Is there a gap in a qutrit chain with the moves 01 ↔ 10 and 02 ↔ 20?

Each site of an infinite chain has the states |0⟩, |1⟩, |2⟩, and H = Σhᵢ, where hᵢ acts on 2 consecutive sites as P₁ + P₂ + P₃, with orthogonal projectors on
P₁: |01⟩ + 3|10⟩
P₂: |02⟩ − 2|20⟩
P₃: the span of |21⟩, |22⟩
Bound Δ, the infimum of the positive spectrum over all finite defects and domain walls between zero-energy states.

All bounds are rounded outwards (lower ones down, upper ones up). The percentage after “at least” comes from the printed bounds, and is rounded down.

The moves conserve the counts N(1) and N(2). Up to period 3, the repeating patterns on which no term acts are 0 and 1.

Upper bounds. H maps a finite defect in such patterns only to other shapes and positions of it, and any positive level among these is at least Δ (z is the Bloch phase per step, tried at ±1). A search of hundreds of defects for low levels gave these examples:
- …000 1 000… only hops, in steps of 1. On it 10H = 10 + 3z + 3z⁻¹. At z = −1 this is 2/5.
- …000 2 000… only hops, in steps of 1. On it 5H = 5 − 2z − 2z⁻¹. At z = 1 this is 1/5.

On 3 sites, h₁+h₂ splits the strings on which it acts into connected classes:
001 010 100 (and 1 more with this spectrum): [[1,3,0], [3,10,3], [0,3,9]]/10, eigenvalues 0, 7/10, 13/10
002 020 200: [[1,−2,0], [−2,5,−2], [0,−2,4]]/5, eigenvalues 0, 3/5, 7/5
012 102 120: [[1,3,0], [3,11,−4], [0,−4,8]]/10, characteristic polynomial x(50x² − 100x + 41), eigenvalues 0, (10 − 3√2)/10, (10 + 3√2)/10
021 201 210: [[12,−4,0], [−4,9,3], [0,3,19]]/10, characteristic polynomial (x − 2)(50x² − 100x + 41), eigenvalues (10 − 3√2)/10, (10 + 3√2)/10, 2
022 202 220: [[6,−2,0], [−2,5,−2], [0,−2,9]]/5, eigenvalues 3/5, 7/5, 2
121 (and 3 more with this spectrum): 1
221 (and 1 more with this spectrum): 2

Lower bounds. Let εₘ be the least nonzero level of m consecutive terms with open ends. Terms more than 1 apart commute, so their products are ≥ 0, and ‖h‖ ≤ 1. Squaring the block and adding its translates, as Knabe did, then gives Δ ≥ (mεₘ − 1)/(m − 1). Gosset and Mozgunov's weights j(m + 1 − j) on the terms give (ε₇ − 1/12) at m = 7. A semidefinite program also finds a γ for which H² − γH splits into positive m-term pieces and positive distant products, so Δ ≥ γ.
m | largest matrix | εₘ ≥ | in the class of | Knabe | Gosset–Mozgunov | unknowns in the program | γ | seconds
2 | 3 | 0.5757 | 012 | 0.1514 | 0.1514 | 4 | 0.199999 | 0.03
3 | 6 | 0.4152 | 0021 | 0.1228 | 4/25 | – | not run | 0.01
4 | 10 | 0.3396 | 00021 | 0.119 | 0.166 | – | not run | 0.03
5 | 20 | 0.2980 | 000021 | 0.1225 | 0.169 | – | not run | 0.07
6 | 35 | 0.2728 | 0000021 | 0.127 | 0.171 | – | not run | 0.2
7 | 70 | 0.2562 | 00000021 | 0.132 | 0.172 | – | not run | 0.7

A short certificate, checked exactly, is M = {h₁,h₂} + ΣᵢΣ_P aᵢ(P) Pᵢ ≥ 0, where h = ΣP:
projector | a₁, a₂ | 1 − Σa
P₁ | 1/2, 3/10 | 1/5
P₂ | 2/5, 2/5 | 1/5
P₃ | 1/3, 7/15 | 1/5
The anticommutators have total weight 1 at distance 1, as in H², and farther terms commute and have products ≥ 0. So the translates of M add up to at most H² − (1/5)H, and Δ ≥ 1/5. On each class of connected states on which a term acts, M is
001 010 100 (and 1 more with this spectrum): [[3,12,9], [12,50,42], [9,42,45]]/100, characteristic polynomial x(5000x² − 4900x + 273), eigenvalues 0, 0.0593, 0.921
002 020 200: [[2,−6,4], [−6,18,−12], [4,−12,8]]/25, eigenvalues 0 (×2), 28/25
012 102 120: [[5,21,−12], [21,89,−52], [−12,−52,32]]/100, characteristic polynomial x(2500x² − 3150x + 41), eigenvalues 0, 0.0132, 1.25
021 201 210: [[284,−180,−36], [−180,153,189], [−36,189,721]]/300, eigenvalues 0.000864, 1.21, 2.65
022 202 220: [[71,−48,12], [−48,54,−66], [12,−66,169]]/75, characteristic polynomial 5625x³ − 22050x² + 18155x − 234, eigenvalues 0.0131, 1.15, 2.75
121 (and 1 more with this spectrum): 7/15
211 (and 1 more with this spectrum): 1/3
221 (and 1 more with this spectrum): 14/5

The certificate meets the last defect's level, so Δ = 1/5 exactly. The level ε₇ exceeds Δ by at least 28%.